He₂³⁺ at a bond length of 10, lowest πu state: finding a lower bound with a short, complete proof

An electron moves around two fixed nuclei on the z axis: A, of charge 2, at z = −5, and B, of charge 2, at z = 5. Its distances are a from A and b from B. E is the lowest level with angular momentum 1 about the z axis. In atomic units, without the constant Coulomb energy between A and B,
  H = −∇²/2 + V, with V = −2/a − 2/b.
A large variational calculation gives a computed E, which guides the searches but is not used in the proofs. The task is to prove a lower bound without a basis set, and to find an upper bound.

Use the prolate spheroidal coordinates λ = (a + b)/10 and μ = (a − b)/10, and let p = λ² − μ², so that λ ≥ 1, −1 ≤ μ ≤ 1 and V = −4λ/(5p). The lowest state is unique and has no nodes beyond those that its symmetry forces, so it is χ times a function of λ and μ that is even in μ, where χ = x + iy. As ∇²χ = 0, ∇²(χf) = χΔf, where Δf = ∇²f + 2∇χ·∇f/χ. Then
  |∇λ|² = (λ² − 1)/(25p), |∇μ|² = (1 − μ²)/(25p), ∇λ·∇μ = 0, Δλ = 4λ/(25p), Δμ = −4μ/(25p).

The local energy of φ = χ exp(−S) is
  W = Hφ/φ = V + ΔS/2 − |∇S|²/2.
For any state ψ of this form, integration by parts gives ⟨ψ|H − W|ψ⟩ = ∫|∇ψ − ψ∇φ/φ|²/2 ≥ 0, so E ≥ inf W (Barta's inequality). Here S must be finite inside the region. It may have cusps, but no kink across a surface, which would add a delta function to W. To be checked by hand, the proof must be short, so allow at most 15 terms in the numerator of W minus a constant, as one fraction in λ and μ. Limits are for ε → 0⁺. Proved bounds are rounded outwards, the window comes from the printed bounds, and its percentage is rounded up.

A beam search adds simple terms to S one at a time, within that limit, with constants sized from the variational calculation. At each step it keeps up to three forms of S, judged by their gap to the computed E and the length of the numerator, and in all it tries about 70. The steps below retrace the start of the winning form, and show in hindsight that all but the last fall short of the final bound. Each new term is compared with others that are picked afterwards, from those that do clearly worse, or from the best few of those that are too long for the search.

Start with S = αλ, for which
  W = −α²(λ² − 1)/(50p) + 2(α − 10)λ/(25p).
A search over simple configurations finds a few that bound inf W from above.
  At λ = 1, μ = 1 − ε (at B), εW tends to C₁ = α/25 − 2/5, which must not be negative.
  At λ = 1.2, μ = 1 (on the axis, 1.0 from B), W is W₁ = −α²/50 + 12α/55 − 24/11.
So inf W ≤ W₁ + 3C₁ = −α²/50 + 93α/275 − 186/55 = −11811/6050 − (11α − 93)²/6050. Whatever the coefficients, that is at most −1.9.

Some candidates for a term βf, with all the coefficients optimized (computed):
  f | terms in the numerator | best β | inf W
  λμ² | 8 | −3.3 | −1.00
  μ² | 5 | −2.7 | −0.74
  μ⁶ | 8 | −1.3 | −0.90
  μ⁴ | 7 | −1.6 | −0.83
  ln(1 + λ + μ) + ln(1 + λ − μ) | 16 | 11 | −0.85
  ln(2 + λ² − μ²) | 16 | 6.6 | −0.84
The winning form has f = μ², for which Δf = 2(1 − 5μ²)/(25p), so that S = αλ + βμ² and
  W = β(1 − μ²)/(25p) − α²(λ² − 1)/(50p) + 2(α − 10)λ/(25p) − 4βμ²/(25p) − 2β²μ²(1 − μ²)/(25p).
A search over simple configurations finds a few that bound inf W from above.
  At λ = 1.2, μ = 0.75 (2.3 from B), W is W₁ = −88α²/8775 − 7β²/312 + 64α/585 − 29β/351 − 128/117.
  At λ = 1.1, μ = 1 (on the axis, 0.50 from B), W is W₂ = −α²/50 + 44α/105 − 16β/21 − 88/21.
So inf W ≤ 29W₁/30 + W₂/30 = −1091α²/105300 − 203β²/9360 + 7354α/61425 − 7759β/73710 − 14708/12285, which is concave. Whatever the coefficients, that is at most −0.723.

Some candidates for a term γf, with all the coefficients optimized (computed):
  f | terms in the numerator | best γ | inf W
  μ⁴ | 7 | 0.64 | −0.719
  μ²/(1 + μ²) | 17 | −4.0 | −0.707
  1/λ | 9 | 0.23 | −0.742
  λ² | 7 | no gain (meaning under about 1% of what is left to gain)
  ln(λ) | 7 | −0.42 | −0.741
The winning form has f = μ⁴, for which Δf = 4(3μ² − 7μ⁴)/(25p), so that S = αλ + βμ² + γμ⁴.
The winning form has one more term, μ⁶, which raises inf W to about −0.7091 (computed). But no short proof is found beyond this step, so stop here.
This step's optimum has α ≈ 5.30, β ≈ −3.68 and γ ≈ 0.645. To leave room to round the coefficients, aim for E ≥ −0.72. The best bound proved along the way is E ≥ −0.71, with S = 21λ/4 − 19μ²/4 + 2μ⁴ − 7μ⁶/12, but its proof is not short enough to check by hand.

Round the coefficients to fractions one at a time, optimizing the rest again. Repeat with larger denominators, and keep the shortest proof found. With S = 5.3λ − 3.68μ² + 0.64μ⁴,
  p(V + 0.72) = 0.72λ² − 0.8λ − 0.72μ²
  pΔS/2 = 0.424λ − 0.1472 + 0.8896μ² − 0.3584μ⁴
  p|∇S|²/2 = 0.5618(λ² − 1) + 0.02(1 − μ²)(2.56μ³ − 7.36μ)²
The variables separate, as p(W + 0.72) = F + G with
  F = 0.5618 − 0.376λ + 0.1582λ²
  G = −0.1472 − 0.913792μ² + 1.478656μ⁴ − 0.884736μ⁶ + 0.131072μ⁸
Numerically, F is lowest near λ = 1.19, at 0.33839, and G near μ = 0.75, at −0.33770. As p > 0, it is enough to prove F ≥ 0.338 and G ≥ −0.338.
Clearing the denominators of F,
  N = 5000(F − 0.338) = 1119 − 1880λ + 791λ²
Put λ = 1 + v, with v ≥ 0. Then
  N = 30 − 298v + 791v²
Rounding each coefficient down gives N ≥ 10Q, where
  Q = 3 − 30v + 79v²
    Its terms come closest to cancelling near v = 0.19, so try simple squares, including some that are small there, and choose among them by linear programming:
    = 3(1 − 5v)² + 4v²
Clearing the denominators of G,
  M = 62500(0.338 + G) = 11925 − 57112μ² + 92416μ⁴ − 55296μ⁶ + 8192μ⁸
Using the symmetry, take 0 ≤ μ ≤ 1. Then
  M = 11925 − 57112μ² + 92416μ⁴ − 55296μ⁶ + 8192μ⁸
    Its terms come closest to cancelling near μ² = 0.56, so try simple squares, including some that are small there, and choose among them by linear programming:
    = 348(1 − μ²)(5 − 9μ²)² + 323(3 − 8μ² + 5μ⁴)² + 318(1 − 2μ²)²(1 − μ²) + 2μ² + 2μ⁴ + 4μ⁶ + 117μ⁸
In the final forms, every term is a product of squares and of factors that are nonnegative in the allowed ranges, so W ≥ −0.72 everywhere, and E ≥ −0.72.

For an upper bound, try ψ = χP exp(−S), with S = αλ and P a polynomial. With the parameters optimized (computed), a constant polynomial gives −0.5672. Add up to three more terms, one at a time, for as long as each closes at least 5% of the gap to the computed E and leaves the working short.
For the first of them, seven candidates are tried. The best, and a few of those that do clearly worse, would give:
  λ²: −0.5672
  λ: −0.5672
  μ²: −0.6684
  μ⁴: −0.6976
Keep μ⁴.
The other six are tried for the next term, and are listed in the same way:
  λ²: −0.6976
  λ²μ²: −0.6982
  λ: −0.6976
  λ³: −0.6976
  μ²: −0.6983
Keep μ².
The other five are tried for the next term. The best, λ²μ², would give −0.6983, which gains too little, so it is not kept.

Take S = 16λ/3 and P = 1 + 24μ⁴ + 2μ². By the variational principle E ≤ ⟨WP² + |∇P|²/2⟩/⟨P²⟩, where ⟨X⟩ is the mean of X with weight |χ|² exp(−2S). Here
  W = V + ΔS/2 − |∇S|²/2 = 4(32 − 21λ − 32λ²)/(225p)
  P² = 1 + 4μ² + 52μ⁴ + 96μ⁶ + 576μ⁸
  |∇P|²/2 = 8(μ² + 47μ⁴ + 528μ⁶ − 576μ⁸)/(25p)
The volume element times |χ|² is proportional to (1 − μ²)(λ² − 1)(λ² − μ²), with μ from 0 to 1 and λ from 1 to ∞. Every integrand is then a polynomial times exp(−kλ), and the integrals Aₙ of λⁿ exp(−kλ) obey Aₙ = A₀ + nAₙ₋₁/k.
With the exact means, ⟨P²⟩ ≈ 18.386 and ⟨WP² + |∇P|²/2⟩ ≈ −12.836, which proves E ≤ −0.6981.

Together, −0.72 ≤ E ≤ −0.6981, a window of 0.0219. The continuum for this symmetry starts at 0, so the state is bound, and the window is at most 3.2% of its binding energy.